Combining N-representability conditions on a budget: 6 electrons in 7 orbitals of Zn(CH₂)F⁻

Zn(CH₂)F⁻, linear at the metal. It lies in the yz plane. Bond lengths in Å: Zn–C 1.82; Zn–F 1.81. We keep 6 electrons in 7 localized RHF/def2-SVP orbitals, and freeze the other 42. Filled in the mean field: 1 = σ(Zn–F), 2 = σ(Zn–C), 3 = πx(Zn–C). Empty: 4 = py(Zn), 5 = πx*(Zn–C), 6 = σ*(Zn–F), 7 = σ*(Zn–C).

H = Σ h_pq E_pq + ½ Σ (pq|rs)(E_pq E_rs − δ_qr E_ps), where E_pq = a_p†a_q + b_p†b_q, and a and b annihilate up and down electrons. Our bounds are for this finite model, defined by these rounded integrals, with h_pq = h_qp, (pq|rs) = (qp|rs) = (rs|pq) and all others zero. Repulsion integrals under 6 were replaced by their mean field. All energies are in millihartree.
h11 = −2631, h22 = −2016, h33 = −1580, h44 = −1223, h55 = −1259, h66 = −1101, h77 = −1341, h12 = −22, h16 = 136, h17 = 7, h26 = 15, h27 = 227, h35 = 114, h67 = −188
(11|11) = 959, (11|22) = 208, (11|33) = 169, (11|44) = 298, (11|55) = 282, (11|66) = 473, (11|77) = 222, (22|22) = 524, (22|33) = 417, (22|44) = 308, (22|55) = 341, (22|66) = 253, (22|77) = 470, (33|33) = 446, (33|44) = 247, (33|55) = 309, (33|66) = 210, (33|77) = 394, (44|44) = 348, (44|55) = 300, (44|66) = 295, (44|77) = 301, (55|55) = 343, (55|66) = 285, (55|77) = 335, (66|66) = 345, (66|77) = 253, (77|77) = 455
(14|14) = 6, (16|16) = 85, (17|17) = 6, (23|23) = 54, (24|24) = 27, (25|25) = 23, (26|26) = 13, (27|27) = 111, (35|35) = 63, (37|37) = 21, (45|45) = 18, (46|46) = 27, (47|47) = 38, (56|56) = 24, (57|57) = 39, (67|67) = 12
(11|12) = 7, (11|16) = −185, (11|17) = −56, (11|26) = 31, (11|27) = 30, (11|35) = 35, (11|67) = 44, (22|12) = −15, (22|16) = 14, (22|17) = 16, (22|26) = −35, (22|27) = −104, (22|35) = −48, (22|67) = −33, (33|12) = −12, (33|16) = 10, (33|17) = 14, (33|26) = −25, (33|27) = −96, (33|35) = −87, (33|67) = −32, (44|16) = 9, (44|27) = 25, (44|35) = 21, (44|67) = 8, (55|16) = 9, (55|27) = −10, (66|12) = 6, (66|16) = −37, (66|17) = −14, (66|26) = 14, (66|27) = 19, (66|35) = 25, (66|67) = 22, (77|12) = −12, (77|16) = 10, (77|17) = 15, (77|26) = −18, (77|27) = −103, (77|35) = −52, (77|67) = −28
(12|27) = 10, (12|35) = 7, (14|46) = 6, (14|47) = 6, (15|56) = 6, (15|57) = 6, (16|17) = 18, (17|27) = −8, (23|36) = −8, (23|37) = −8, (23|57) = 36, (24|46) = 10, (24|47) = 30, (25|37) = 19, (25|56) = 12, (25|57) = 17, (26|67) = 8, (27|35) = 64, (27|67) = 21, (34|45) = 7, (35|67) = 15, (37|56) = 6, (46|47) = 12, (56|57) = 12

What is the best lower bound on the energy E of the lowest singlet that we can find, if the conditions that we add to P, Q and G may cost 1200 in all? The variational 2-RDM (two-electron reduced density matrix) lower bound, or bootstrap, is a semidefinite program. Its unknowns are the one- and two-body moments (expectation values), and it minimizes ⟨H⟩ under conditions that the true state meets. The moments that it finds, the minimizer, need not be those of any state. They can be taken real, and averaged over spin rotations and the changes of orbitals' signs that leave H unchanged. We start with the sum rules ⟨N⟩ = 6, ⟨E_pq N⟩ = 6⟨E_pq⟩ and ⟨S²⟩ = 0, and with ⟨O†O⟩ ≥ 0 for every O that removes two electrons (the P condition), adds two (Q) or moves one (G).

For orbital 1, say, α1 = a1†a1, β1 = b1†b1, α1′ = 1 − α1, n1 = E11, m1 = 2 − n1, S1 is its spin, and z1, s1 and d1 project on zero, single and double occupation. A configuration lists the number of electrons in each orbital. The upper bound comes from a trial state, here the lowest singlet eigenvector, at −7488.448. Its main configurations, with their weights rounded down, are 2220000 96.8%, 2110101 1.1%, 2200200 0.70%, 2020002 0.66%, 2210100 0.24%, 0220020 0.10%. Numbers are computed in floating point unless they are called proved. Proved bounds are rounded outwards. Unproved energies and gains can be off by 1 in their last digit, as we round them so that they add up. Working uses the printed numbers, an expectation value given without working uses the unrounded moments, and a 0 may be a small number rounded.

P, Q and G give −7490.730, which leaves a gap of 2.282. We show a few of the moments, rounded, in units of 10⁻⁴. We mostly pick ones that differ a lot from the trial state's, or that a test below depends on.
moment | meaning | trial state | minimizer
d4 | py(Zn) doubly occupied | 4 | 12
m1m2 | holes in σ(Zn–F) times holes in σ(Zn–C) | 2 | 65
m1n5 | holes in σ(Zn–F) times electrons in πx*(Zn–C) | 1 | 62
m1n6 | holes in σ(Zn–F) times electrons in σ*(Zn–F) | 49 | 71
m1n7 | holes in σ(Zn–F) times electrons in σ*(Zn–C) | 7 | 42
S4·S7 | spin correlation of py(Zn) and σ*(Zn–C) | 0 | 3
E72E53 | electrons from σ(Zn–C) to σ*(Zn–C) and from πx(Zn–C) to πx*(Zn–C) | −1861 | −1944
Against the trial state, the minimizer changes the terms of H that move no electrons by +3.67. Among the others, it saves most on moving two electrons from σ(Zn–C) and πx(Zn–C) to πx*(Zn–C) and σ*(Zn–C) (−1.29), then a pair from σ(Zn–F) to σ*(Zn–F) (−1.16), then a pair from σ(Zn–C) to py(Zn) (−0.57).
With K = n4 + n5 + n6 + n7 electrons excited, ⟨K(K − 1)⟩/⟨K⟩ would be 1 for double excitations alone. It is 0.99 in the trial state and 1.44 in the minimizer, whose excitations come in larger bunches.

Erdahl's T1 condition is ⟨O†O + OO†⟩ ≥ 0 for any sum O of products of three annihilators. The three-body terms cancel. T2 is like T1, but for products of a creator followed by two annihilators. The negative eigenvalues of the whole T1 matrix, over spin orbitals, add up to −600 in those units, with most weight on products of the orbitals 156 (12%), 237 (11%), 167 (10%) and 235 (8%). Those of T2 add up to −2890, led by 5†27 (4%), 7†35 (3%), 2†16 (3%) and 2†15 (3%).

To find the numbered tests, we scan thousands of simple inequalities at the minimizer, and pick a few that it breaks, favouring short ones with a large estimated gain.

(1) An odd number of electrons in σ(Zn–F), σ*(Zn–F) and σ*(Zn–C) leaves a net spin. With Y = m1 − n6 − n7 + 1 and T = S1 + S6 + S7, Y + 2Tz is odd, so its square is at least 1, and averaging over rotations gives 3Y² + 4T² ≥ 3.
⟨Y²⟩ = ⟨1 + 3 m1 − n6 − n7 + 2 z1 + 2 d6 + 2 d7 − 2 m1n6 − 2 m1n7 + 2 n6n7⟩ = 10000 + 3(40) − 51 − 289 + 2(19) + 2(19) + 2(89) − 2(71) − 2(42) + 2(9) = 9826
⟨T²⟩ = ⟨¾ s1 + ¾ s6 + ¾ s7 + 2 S1·S6 + 2 S1·S7 + 2 S6·S7⟩ = ¾(3) + ¾(13) + ¾(111) + 2(0) + 2(0) + 2(−5) ≈ 85
⟨3Y² + 4T² − 3⟩ = 3(9826) + 4(85) − 30000 = −182, which is impossible. The trial state gives 1.4.

(2) The spin of σ*(Zn–C) can couple to py(Zn) only while that holds one electron, and S4·S7 is −¾ in a singlet and ¼ in a triplet. So S4·S7 ≤ ¼ s4.
⟨¼ s4 − S4·S7⟩ = ¼(1) − 3 = −2.75, which is impossible. The trial state gives 0.

(3) An odd number of electrons in σ(Zn–F), σ*(Zn–F) and σ*(Zn–C) leaves a net spin. With Y = m1 − n6 − n7 + 1 and T = S1 − S6 − S7, Y + 2Tz is odd, so 3Y² + 4T² ≥ 3.
⟨Y²⟩ = ⟨1 + 3 m1 − n6 − n7 + 2 z1 + 2 d6 + 2 d7 − 2 m1n6 − 2 m1n7 + 2 n6n7⟩ = 10000 + 3(40) − 51 − 289 + 2(19) + 2(19) + 2(89) − 2(71) − 2(42) + 2(9) = 9826
⟨T²⟩ = ⟨¾ s1 + ¾ s6 + ¾ s7 − 2 S1·S6 − 2 S1·S7 + 2 S6·S7⟩ = ¾(3) + ¾(13) + ¾(111) − 2(0) − 2(0) + 2(−5) ≈ 85
⟨3Y² + 4T² − 3⟩ = 3(9826) + 4(85) − 30000 = −182, which is impossible. The trial state gives 10.7.

(4) W = S3·S4 − 3 S4·S7 vanishes unless py(Zn) has an unpaired electron. If only orbital 3 has one too, W ≥ −¾, and if only 7 has, W ≥ −¾. If both have, W is −½ in the quartet and ½ ± ½√13 in the doublets. So, rounding down, W ≥ −(11/8) s4.
⟨(11/8) s4 + S3·S4 − 3 S4·S7⟩ = (11/8)(1) + (−5) − 3(3) ≈ −12.6, which is impossible. The trial state gives 0.

T2′ extends T2 by letting each of its two squares add its own single annihilators, on any of the same orbitals, to O. Braces limit O to some orbitals. Three sets in braces give the orbitals for each of O's three factors. Doublet or quartet limits O to that spin. We can ask that a few orbitals have a positive reduced density matrix, with only the electron numbers and spins that the other orbitals can complete. Its higher moments are new unknowns, shared with any other condition on those orbitals.
A condition's cost is its number of Lagrange multipliers: one for an equation or inequality, and r(r + 1)/2 for each spin block with r rows, which makes 3724 for P, Q and G. Its least eigenvalue is that of its matrix at the current minimizer, in the moments' units, with a row for each distinct product of operators. Its gain is the rise in the bound when we add it and solve again. A density matrix has a row for each allowed state. Higher moments are chosen to make the least eigenvalue as large as possible, even where kept conditions share them.
These are the candidates, each tried on its own. Some come from the tests. The others are of types drawn at random, with any orbitals picked from many choices for a large estimated gain, at this minimizer or at the one with another candidate added.
condition | cost | least eigenvalue | gain
(a) (3) for every choice of orbitals | 105 | – | 0.151
(b) density matrix of {1,2,6} | 105 | −0.88 | 0.409
(c) density matrix of {1,3,6} | 105 | −0.65 | 0.191
(d) (4) for every choice of orbitals | 210 | – | 0.058
(e) T1 on {1,2,5,6} | 220 | −11 | 0.128
(f) quartet T2 on {1,2,3,6} | 300 | −10 | 0.338
(g) T2 on {1,2,6} | 423 | −8.0 | 0.163
(h) T2′ on {2,5,7}†{2,3}{5,7} | 606 | −19 | 0.263

Do the gains add? We try some pairs.
conditions | cost | sum of their gains | gain together
(a) and (b) | 210 | 0.560 | 0.438
(a) and (c) | 210 | 0.342 | 0.267
(a) and (d) | 315 | 0.209 | 0.211
(a) and (f) | 405 | 0.489 | 0.345
(a) and (g) | 528 | 0.314 | 0.220
(b) and (c) | 210 | 0.600 | 0.601
(c) and (d) | 315 | 0.249 | 0.265
(c) and (f) | 405 | 0.529 | 0.400
(c) and (g) | 528 | 0.354 | 0.342
(c) and (h) | 711 | 0.454 | 0.390
(e) and (g) | 643 | 0.291 | 0.266
(g) and (h) | 1029 | 0.426 | 0.406
Of these pairs, (a) and (f) overlap most, by 0.144. (c) and (d) help each other most, by 0.016.

These are all the combinations that fit the budget and leave no room for another candidate.
conditions | cost | sum of their gains | gain together
(a), (b), (c), (d), (e) and (f) | 1045 | 1.275 | 0.695
(a), (b), (c), (d), (e) and (g) | 1168 | 1.100 | 0.674
(a), (b), (c), (d) and (h) | 1131 | 1.072 | 0.849
(a), (b), (c), (e) and (h) | 1141 | 1.142 | 0.793
(a), (b), (c), (f) and (g) | 1038 | 1.252 | 0.633
(a), (b), (d), (f) and (g) | 1143 | 1.119 | 0.600
(a), (b), (e), (f) and (g) | 1153 | 1.189 | 0.548
(a), (b), (f) and (h) | 1116 | 1.161 | 0.701
(a), (c), (d), (f) and (g) | 1143 | 0.901 | 0.508
(a), (c), (e), (f) and (g) | 1153 | 0.971 | 0.439
(a), (c), (f) and (h) | 1116 | 0.943 | 0.527
(a), (d), (e) and (h) | 1141 | 0.600 | 0.490
(a), (g) and (h) | 1134 | 0.577 | 0.437
(b), (c), (d), (f) and (g) | 1143 | 1.159 | 0.690
(b), (c), (e), (f) and (g) | 1153 | 1.229 | 0.635
(b), (c), (f) and (h) | 1116 | 1.201 | 0.800
(b), (d), (e) and (h) | 1141 | 0.858 | 0.712
(b), (g) and (h) | 1134 | 0.835 | 0.625
(c), (d), (e) and (h) | 1141 | 0.640 | 0.497
(c), (g) and (h) | 1134 | 0.617 | 0.508
(d), (e), (f) and (g) | 1153 | 0.687 | 0.455
(d), (f) and (h) | 1116 | 0.659 | 0.562
(e), (f) and (h) | 1126 | 0.729 | 0.484
We keep (a), (b), (c), (d) and (h). Adding up the separate gains would have chosen (a), (b), (c), (d), (e) and (f), and lost 0.154.

The gap is now 1.433. What is still wrong with the minimizer? The unit is now 10⁻⁵.
moment | meaning | trial state | minimizer
m3 | holes in πx(Zn–C) | 3046 | 3450
z1 | σ(Zn–F) empty | 130 | 165
m1m3 | holes in σ(Zn–F) times holes in πx(Zn–C) | 14 | 222
m1n4 | holes in σ(Zn–F) times electrons in py(Zn) | 2 | 128
E72E53 | electrons from σ(Zn–C) to σ*(Zn–C) and from πx(Zn–C) to πx*(Zn–C) | −18606 | −19189
Against the trial state, the minimizer changes the terms of H that move no electrons by +3.44. Among the others, it saves most on moving two electrons from σ(Zn–C) and πx(Zn–C) to πx*(Zn–C) and σ*(Zn–C) (−0.97), then an electron from σ*(Zn–F) to σ*(Zn–C) (−0.74), then a pair from σ(Zn–F) to σ*(Zn–F) (−0.49).
⟨K(K − 1)⟩/⟨K⟩ is 1.17, against 0.99 in the trial state.

The negative eigenvalues of T1 add up to −2255, led by 237 (13%), 146 (9%), 156 (7%) and 235 (5%). Those of T2 add up to −11461, led by 5†27 (4%), 5†37 (3%), 5†35 (3%) and 5†25 (2%).

(5) This tests the amplitude for moving an electron from σ(Zn–F) to σ*(Zn–C) with the T2 operators u = b1†a1b5, v = b1†a2b5 and w = b7†a1b5, writing (u,v) for ⟨u†v + vu†⟩.
(u,u) = ⟨α1β1′β5 + α1′β1β5′⟩ = ⟨½ m1 − z1 − ⅔ S1·S5⟩ = ½(367) − 165 − ⅔(7) ≈ 13.8
(v,v) = ⟨β1′α2β5 + β1α2′β5′⟩ = ⟨½ m2 − ¼ m1m2 + ¼ m1n5 − ¼ m2n5 + ⅓ S1·S2 − ⅓ S1·S5 − ⅓ S2·S5⟩ = ½(2931) − ¼(177) + ¼(156) − ¼(1566) + ⅓(−17) − ⅓(7) − ⅓(308) ≈ 958
(w,w) = ⟨α1β5β7′ + α1′β5′β7⟩ = ⟨½ n5 − ¼ m1n5 + ¼ m1n7 − ¼ n5n7 − ⅓ S1·S5 + ⅓ S1·S7 − ⅓ S5·S7⟩ = ½(3162) − ¼(156) + ¼(202) − ¼(1472) − ⅓(7) + ⅓(−13) − ⅓(−552) ≈ 1402
(u,v) = ⟨−a2†a1 + a2†a1β1′ + a2†a1β5⟩ = ⟨−½ E21 + ½ E21m1 + ⅓ E21n5 + ⅙ E51E25⟩ = −½(249) + ½(30) + ⅓(−21) + ⅙(−25) ≈ −121
(u,w) = ⟨b7†b1α1′ − b7†b1β5⟩ = ⟨½ E71m1 − ⅙ E71n5 + ⅙ E51E75⟩ = ½(−13) − ⅙(465) + ⅙(−381) = −147.5
(v,w) = ⟨−a2†b7†b1a1⟩ = ⟨−½ E21E71⟩ = −½(14) = −7
For O = 10u + v + w, (O,O) = 100(13.8) + 958 + 1402 + 20(−121) + 20(−147.5) + 2(−7) = −1644, which is impossible. The trial state gives 1271.

(6) This tests the amplitude for moving an electron from σ*(Zn–F) to σ*(Zn–C) with the T1 operators u = a1a4a6 and v = a1a4a7.
(u,u) = ⟨α1α4α6 + α1′α4′α6′⟩ = ⟨½ m1 − ¼ m1n4 − ¼ m1n6 + ¼ n4n6 + ⅓ S1·S4 + ⅓ S1·S6 + ⅓ S4·S6⟩ = ½(367) − ¼(128) − ¼(610) + ¼(21) + ⅓(1) + ⅓(−5) + ⅓(1) = 3.25
(v,v) = ⟨α1α4α7 + α1′α4′α7′⟩ = ⟨½ m1 − ¼ m1n4 − ¼ m1n7 + ¼ n4n7 + ⅓ S1·S4 + ⅓ S1·S7 + ⅓ S4·S7⟩ = ½(367) − ¼(128) − ¼(202) + ¼(179) + ⅓(1) + ⅓(−13) + ⅓(1) ≈ 142
(u,v) = ⟨−a7†a6α1′ + a7†a6α4⟩ = ⟨−⅙ E76m1 + ⅙ E76n4 − ⅙ E71E16 − ⅙ E46E74⟩ = −⅙(212) + ⅙(−43) − ⅙(114) − ⅙(39) = −68
For O = 3u + v, (O,O) = 9(3.25) + 142 + 6(−68) ≈ −237, which is impossible. The trial state gives 49.

Leaving out each addition in turn would lose 0.000, 0.338, 0.168, 0.063 and 0.191. So (3) for every choice of orbitals could now be dropped. For comparison, P, Q and G would leave 0.793 with all of T1 at a cost of 6958, or 0.070 with all of T2′ at a cost of 74781.

For the conditions that we kept, the Lagrange multipliers write H as a constant plus terms with nonnegative expectation values (a sum-of-squares certificate, too long to print). Rounding them and the trial state, checking in exact arithmetic and rounding the result outwards proves −7489.881 ≤ E ≤ −7488.447.
Evaluating the certificate in the trial state shows where the remaining gap is, rounded so as to add up: 0.210 in P, 0.083 in Q, 0.819 in G, 0.099 in the density matrix of {1,2,6}, 0.078 in the density matrix of {1,3,6} and 0.144 in T2′ on {2,5,7}†{2,3}{5,7}. The other conditions have under 0.001 each.